Saturation field of competing exchange on the kagome lattice with centred triangles, J = (0.5, −1)

Spins 1/2 sit on the infinite kagome lattice with centred triangles. Its 2D cell has five sites (A1 to A3, B1, B2), and A2(0,1) is A2 shifted by (0,1) cells. Each cell's twelve bonds form two symmetry classes:
class 1, J₁ = 0.5: A1–A2, A1–A2(0,1), A1–A3, A1–A3(−1,1), A2–A3, A2–A3(−1,0) (making a connected net)
class 2, J₂ = −1: A1–B1, A1–B2(0,1), A2–B1, A2–B2, A3–B1, A3–B2(1,0) (spokes, making a connected net)
H = Σ J Sᵢ·Sⱼ − h Σ Sᶻᵢ counts each bond once, with ħ = 1. Bound h*, the least h at which the fully polarized state is a ground state.

Bounds are rounded outwards (lower ones down, upper ones up), and a tiny safety margin can shift even round values. Gaps come from the printed bounds.

Let p₁, p₂ average the singlet projector Π = 1/4 − S·S by class, and n average ν = 1/2 − Sᶻ. A cell's energy exceeds the polarized state's by −3p₁ + 6p₂ + 5hn. Since 0 ≤ Πᵢⱼ ≤ νᵢ + νⱼ, and the antiferromagnetic couplings sum to 2 at A1 and 0 at B1, h* ≤ 2.

Give a magnon, or one flipped spin, the amplitudes u = 1, −1, 0, 0, 0 on A1, A2, A3, B1, B2 in every cell. A bond's Π is then (Δu)²/2, and by class Σ(Δu)² is 4 × 1² + 2 × 2² = 12 and 4 × 1² = 4. So h* ≥ (0.5 × 12 − 4)/(2 × 2) = 1/2 = 0.5.

A search for compact bound states of two, three or four magnons found none that beats one magnon.

Spread the coefficients of −3p₁ + 6p₂ + 5hn over a cluster to make an operator W, perhaps with added terms whose weights cancel over equivalent places. If W ≥ 0, then summing its symmetry copies shows that no state lies below the polarized one, so h* ≤ h. Here is one of 11 clusters tried with tuned weights, the best trade-off of bound and simplicity in its size range:
I, B1 with its three neighbours: B1, A1, A2, A3
The table has the best h at which a search by Newton's method certified each, to 0.001, with the number of free weights in brackets.
cluster | sites | equal weights | tuned weights | added pair terms | added three-site terms | gap relative to 0.500 | seconds
I | 4 | 0.501 | none free | none free | none free | 0.20% | 0.1

At h = 0.51, number the sites of I from 1 to 4 and share out these weights evenly:
Π, class 1, total −3: −3 over 2–3, 2–4, 3–4
Π, class 2, total 6: 6 over 1–2, 1–3, 1–4
ν, A sites, total 1.53: 1.53 over 2, 3, 4
ν, B sites, total 1.02: 1.02 over 1
With 1 to 4 flipped spins, W's lowest levels are 0.010, 0.74, 1.5, 2.5. Interval Cholesky factorization proves W ≥ 0.0099 outside the polarized state, where it vanishes, so h* ≤ 0.51. The table's 0.501 comes from a separate certificate at that h, with equal weights.

The best upper bound is the table's entry for I with equal weights, whose certificate isn't printed. So 0.500 ≤ h* ≤ 0.501. The two sides are only 0.001 apart.